Three-index conditions on a few orbitals: xenon trioxide (XeO₃), (6e, 6o)

The model geometry is C3v, with these bond lengths in Å: each Xe–O 1.75. Angle: O1–Xe–O2 107°. H is the Coulomb Hamiltonian of 6 electrons in the 6 natural orbitals of a ¹A′ CASSCF/def2-SVP (core potential on Xe) solution, with 22 inner orbitals (14 a′, 8 a″) kept full. This finite model is defined by its integrals in double precision, and its lower bounds say nothing about the continuum.

Orbitals (Cs labels; main atomic weights):
1 (a′): π*(Xe–O); O 2p 56%, Xe 5p 38%
2 (a′): σ(Xe–O1); O1 2p 43%, O2/O3 2p 29%
3 (a″): σ(Xe–O2, Xe–O3); O2/O3 2p 67%, Xe 5p 23%
4 (a′): σ*(Xe–O); O 2p 54%, Xe 5p 23%
5 (a′): σ*(Xe–O1); Xe 5p 44%, O1 2p 23%
6 (a″): σ*(Xe–O2, Xe–O3); Xe 5p 44%, O2/O3 2p 37%

The determinant Φ with occupations |222000⟩ lies at −552.1775 hartree. E is H's lowest singlet eigenvalue, in millihartree (mEh) from there, and −E will be called the correlation energy. On which orbitals must T1 and T2′ be imposed to mend the DQG lower bound?

Energy bounds are rounded outwards (lower ones down, upper ones up). The gaps and percentages that follow come from the printed numbers.

⟨H⟩ is linear in the one- and two-electron density matrices (the moments), so its minimum under conditions that every state obeys is a lower bound, here certified in interval arithmetic. The minimizing moments are called the optimum. With annihilators a, occupations n = a†a and their total N, ⟨B†B⟩ ≥ 0 for any linear combination B of monomials aa (D), a†a† (Q) or a†a (G). For aaa (T1) or a†aa (T2), the three-electron terms cancel in ⟨B†B + BB†⟩ ≥ 0. T2′ is ⟨B†B + CC†⟩ ≥ 0, where C is of type a†aa and B adds single annihilators to it. The moments are spin-invariant, and obey the sum rules ⟨X(N − 6)⟩ = ⟨XS_z⟩ = 0 for X = 1 or a†a.

Full CI (95 ¹A′ functions) gives a state Ψ with the leading weights |222000⟩ 0.937, |121101⟩ 0.0087, |112110⟩ 0.0087, |211101⟩ 0.0057, |202020⟩ 0.0047, |220002⟩ 0.0047 and occupations 1.963, 1.954, 1.954, 0.053, 0.038, 0.038. Ψ proves E ≤ −72.4033 and is numerically exact, so a lower bound's gap to that is its own slack. DQG gives E ≥ −73.668 in 0.1 s, a gap of 1.2647 mEh, or 1.7% of the correlation energy.

Restricted to k orbitals, T1 and T2′ are matrices with one row for each operator, or k(2k² − k + 1) spin-adapted rows. The DQG optimum, with (uncertified) occupations 1.959, 1.955, 1.955, 0.052, 0.040, 0.040, violates them by over 10⁻⁵ on 5 of the 15 pairs, 16 of the 20 triples and 15 of the 15 quadruples of orbitals. An eigenvalue is the least value of a condition's mean square over B with coefficients of norm 1. Each line below adds the conditions on one of the most violated sets to DQG, or on all sets of a size at once, as separate matrices.
orbitals | rows | lowest eigenvalue | E ≥ | DQG gap closed
{1,4} | 14 | −0.00066 | −73.668 | 0%
{4,5} | 14 | −0.00058 | −73.664 | 0.3%
{2,4,5} | 48 | −0.0026 | −73.571 | 7.7%
{1,2,4} | 48 | −0.0020 | −73.608 | 4.7%
{1,2,5} | 48 | −0.0019 | −73.563 | 8.3%
{1,2,4,5} | 116 | −0.0040 | −73.280 | 31%
{2,3,4,6} | 116 | −0.0032 | −73.616 | 4.1%
{2,4,5,6} | 116 | −0.0030 | −73.504 | 13%
{2,3,4,5} | 116 | −0.0027 | −73.563 | 8.3%
all pairs | 210 | – | −73.662 | 0.5%
all triples | 960 | – | −73.495 | 14%
all quadruples | 1740 | – | −73.051 | 49%

Now grow the best of those quadruples, 1 [π*(Xe–O)], 2 [σ(Xe–O1)], 4 [σ*(Xe–O)] and 5 [σ*(Xe–O1)], by adding each time the orbital that exposes the lowest eigenvalue. The DQG optimum violates T1 on the set. Take B₁ = a₄↑a₂↑a₁↑ and B₂ = a₅↑a₂↑a₁↑ (braces are anticommutators).
rounded mean of | Ψ | DQG
{B₁†, B₁} = n₁↑n₂↑n₄↑ + (1−n₁↑)(1−n₂↑)(1−n₄↑) = 1 − n₁↑ − n₂↑ − n₄↑ + n₁↑n₂↑ + n₁↑n₄↑ + n₂↑n₄↑ | 0.0095 | 0.0104
{B₂†, B₂} = n₁↑n₂↑n₅↑ + (1−n₁↑)(1−n₂↑)(1−n₅↑) | 0.0036 | 0.0017
{B₁†, B₂} = [n₁↑n₂↑ − (1−n₁↑)(1−n₂↑)]a†₄↑a₅↑ = −(1 − n₁↑ − n₂↑)a†₄↑a₅↑ | −0.0058 | −0.0055
In the last column the cross term's size exceeds the Cauchy–Schwarz limit √(0.0104×0.0017) = 0.0042. For B = B₁ + 2B₂, ⟨B†B + BB†⟩ = 0.0104 + 4×0.0017 − 4×0.0055 = −0.0048, against 0.0007 in Ψ.
The DQG optimum violates T2′ on the set. Take B₁ = a†₄↓a₅↑a₄↑ and B₂ = a†₅↓a₅↑a₄↑.
rounded mean of | Ψ | DQG
{B₁†, B₁} = n₄↑(1−n₄↓)n₅↑ + (1−n₄↑)n₄↓(1−n₅↑) = n₄↓ − n₄↑n₄↓ + n₄↑n₅↑ − n₄↓n₅↑ | 0.0075 | 0.0058
{B₂†, B₂} = n₄↑n₅↑(1−n₅↓) + (1−n₄↑)(1−n₅↑)n₅↓ | 0.0029 | 0.0003
{B₁†, B₂} = −[n₄↑n₅↑ − (1−n₄↑)(1−n₅↑)]a†₅↓a₄↓ = (1 − n₄↑ − n₅↑)a†₅↓a₄↓ | −0.0043 | −0.0024
In the last column the cross term's size exceeds the Cauchy–Schwarz limit √(0.0058×0.0003) = 0.0013. For B = B₁ + 2B₂, ⟨B†B + BB†⟩ = 0.0058 + 4×0.0003 − 4×0.0024 = −0.0026, against 0.0019 in Ψ. With 116 rows on {1,2,4,5} (0.3 s), E ≥ −73.280: 31% of the DQG gap is closed.

Adding orbital 3 or 6 would expose an eigenvalue of −0.0019 or −0.0017, so 3 [σ(Xe–O2, Xe–O3)] is next. The previous optimum violates T1 on the enlarged set. Take B₁ = a₅↓a₃↑a₁↑, B₂ = a₄↓a₃↑a₂↑ and B₃ = a₄↓a₃↑a₁↑.
rounded mean of | Ψ | optimum
{B₁†, B₁} = n₁↑n₃↑n₅↓ + (1−n₁↑)(1−n₃↑)(1−n₅↓) = 1 − n₁↑ − n₃↑ − n₅↓ + n₁↑n₃↑ + n₁↑n₅↓ + n₃↑n₅↓ | 0.01050 | 0.01081
{B₂†, B₂} = n₂↑n₃↑n₄↓ + (1−n₂↑)(1−n₃↑)(1−n₄↓) | 0.00808 | 0.00971
{B₃†, B₃} = n₁↑n₃↑n₄↓ + (1−n₁↑)(1−n₃↑)(1−n₄↓) | 0.00901 | 0.00801
{B₁†, B₂} = [n₃↑ + (1−n₃↑)]a†₁↑a†₅↓a₄↓a₂↑ = a†₁↑a†₅↓a₄↓a₂↑ | 0.00748 | 0.00841
{B₁†, B₃} = [n₁↑n₃↑ − (1−n₁↑)(1−n₃↑)]a†₅↓a₄↓ = −(1 − n₁↑ − n₃↑)a†₅↓a₄↓ | 0.00530 | 0.00555
{B₂†, B₃} = [n₃↑n₄↓ − (1−n₃↑)(1−n₄↓)]a†₂↑a₁↑ = −(1 − n₃↑ − n₄↓)a†₂↑a₁↑ | 0.00000 | −0.00096
For B = B₁ − B₂ − B₃, the last column gives ⟨B†B + BB†⟩ = 0.01081 + 0.00971 + 0.00801 − 2×0.00841 − 2×0.00555 − 2×0.00096 = −0.00131, against 0.00203 in Ψ.
The previous optimum violates T2′ on the enlarged set. Take B₁ = a†₂↓a₃↑a₁↑, B₂ = a†₃↓a₂↑a₁↑ and B₃ = a†₂↓a₃↑a₂↑.
rounded mean of | Ψ | optimum
{B₁†, B₁} = n₁↑(1−n₂↓)n₃↑ + (1−n₁↑)n₂↓(1−n₃↑) = n₂↓ − n₁↑n₂↓ + n₁↑n₃↑ − n₂↓n₃↑ | 0.01263 | 0.01160
{B₂†, B₂} = n₁↑n₂↑(1−n₃↓) + (1−n₁↑)(1−n₂↑)n₃↓ | 0.01263 | 0.01010
{B₃†, B₃} = n₂↑(1−n₂↓)n₃↑ + (1−n₂↑)n₂↓(1−n₃↑) | 0.00621 | 0.00610
{B₁†, B₂} = −[n₁↑ + (1−n₁↑)]a†₃↑a†₃↓a₂↓a₂↑ = −a†₃↑a†₃↓a₂↓a₂↑ | −0.00470 | −0.00659
{B₁†, B₃} = [(1−n₂↓)n₃↑ − n₂↓(1−n₃↑)]a†₁↑a₂↑ = −(n₂↓ − n₃↑)a†₁↑a₂↑ | 0.00480 | 0.00432
{B₂†, B₃} = [n₂↑ + (1−n₂↑)]a†₁↑a†₂↓a₃↓a₃↑ = a†₁↑a†₂↓a₃↓a₃↑ | 0.00480 | 0.00376
For B = B₁ + B₂ − B₃, the last column gives ⟨B†B + BB†⟩ = 0.01160 + 0.01010 + 0.00610 − 2×0.00659 − 2×0.00432 − 2×0.00376 = −0.00154, against 0.00287 in Ψ. With 230 rows on {1,2,3,4,5} (0.5 s), E ≥ −72.860: 64% of the DQG gap is closed.

Orbital 6 [σ*(Xe–O2, Xe–O3)] comes last. The previous optimum violates T1 on the enlarged set. Take B₁ = a₄↑a₂↑a₁↑ and B₂ = a₆↑a₃↑a₁↑.
rounded mean of | Ψ | optimum
{B₁†, B₁} = n₁↑n₂↑n₄↑ + (1−n₁↑)(1−n₂↑)(1−n₄↑) = 1 − n₁↑ − n₂↑ − n₄↑ + n₁↑n₂↑ + n₁↑n₄↑ + n₂↑n₄↑ | 0.00953 | 0.00836
{B₂†, B₂} = n₁↑n₃↑n₆↑ + (1−n₁↑)(1−n₃↑)(1−n₆↑) | 0.00358 | 0.00327
{B₁†, B₂} = [n₁↑ + (1−n₁↑)]a†₂↑a†₄↑a₆↑a₃↑ = a†₂↑a†₄↑a₆↑a₃↑ | −0.00581 | −0.00566
In the last column the cross term's size exceeds the Cauchy–Schwarz limit √(0.00836×0.00327) = 0.00523. For B = B₁ + 2B₂, ⟨B†B + BB†⟩ = 0.00836 + 4×0.00327 − 4×0.00566 = −0.00120, against 0.00061 in Ψ.
The previous optimum violates T2′ on the enlarged set. Take B₁ = a†₃↓a₄↑a₂↑, B₂ = a†₄↓a₆↑a₅↑, B₃ = a†₆↓a₅↑a₄↑ and B₄ = a†₅↓a₆↑a₅↑, with {B₁†, B₂} = {B₁†, B₄} = 0.
rounded mean of | Ψ | optimum
{B₁†, B₁} = n₂↑(1−n₃↓)n₄↑ + (1−n₂↑)n₃↓(1−n₄↑) = n₃↓ − n₂↑n₃↓ + n₂↑n₄↑ − n₃↓n₄↑ | 0.01780 | 0.01695
{B₂†, B₂} = (1−n₄↓)n₅↑n₆↑ + n₄↓(1−n₅↑)(1−n₆↑) | 0.01121 | 0.01034
{B₃†, B₃} = n₄↑n₅↑(1−n₆↓) + (1−n₄↑)(1−n₅↑)n₆↓ | 0.00887 | 0.00952
{B₄†, B₄} = n₅↑(1−n₅↓)n₆↑ + (1−n₅↑)n₅↓(1−n₆↑) | 0.00745 | 0.00746
{B₁†, B₃} = −[n₄↑ + (1−n₄↑)]a†₂↑a†₆↓a₅↑a₃↓ = −a†₂↑a†₆↓a₅↑a₃↓ | 0.00177 | 0.00289
{B₂†, B₃} = [n₅↑ + (1−n₅↑)]a†₆↑a†₆↓a₄↓a₄↑ = a†₆↑a†₆↓a₄↓a₄↑ | 0.00813 | 0.00871
{B₂†, B₄} = −[n₅↑n₆↑ − (1−n₅↑)(1−n₆↑)]a†₅↓a₄↓ = (1 − n₅↑ − n₆↑)a†₅↓a₄↓ | 0.00000 | −0.00007
{B₃†, B₄} = [n₅↑ + (1−n₅↑)]a†₄↑a†₅↓a₆↓a₆↑ = a†₄↑a†₅↓a₆↓a₆↑ | −0.00435 | −0.00421
For B = B₁ + 3B₂ − 4B₃ − 2B₄, the last column gives ⟨B†B + BB†⟩ = 0.01695 + 9×0.01034 + 16×0.00952 + 4×0.00746 − 8×0.00289 − 24×0.00871 + 12×0.00007 − 16×0.00421 = −0.00651, against 0.01153 in Ψ. With 402 rows on {1,2,3,4,5,6} (0.9 s), E ≥ −72.4081: 99.6% of the DQG gap is closed, and 0.0048 mEh (0.0066% of the correlation energy) is left.

Leaving one orbital out loses part of the full gain, from DQG to T1 and T2′ on all orbitals:
orbital | occupation in Ψ | E ≥ | share of the full gain lost
1 [π*(Xe–O)] | 1.963 | −72.975 | 45%
2 [σ(Xe–O1)] | 1.954 | −73.056 | 51%
3 [σ(Xe–O2, Xe–O3)] | 1.954 | −72.915 | 40%
4 [σ*(Xe–O)] | 0.053 | −72.987 | 46%
5 [σ*(Xe–O1)] | 0.038 | −73.006 | 47%
6 [σ*(Xe–O2, Xe–O3)] | 0.038 | −72.860 | 36%

So 5 of the 6 orbitals, with 57% of the rows, bring 64% of what all 6 gain.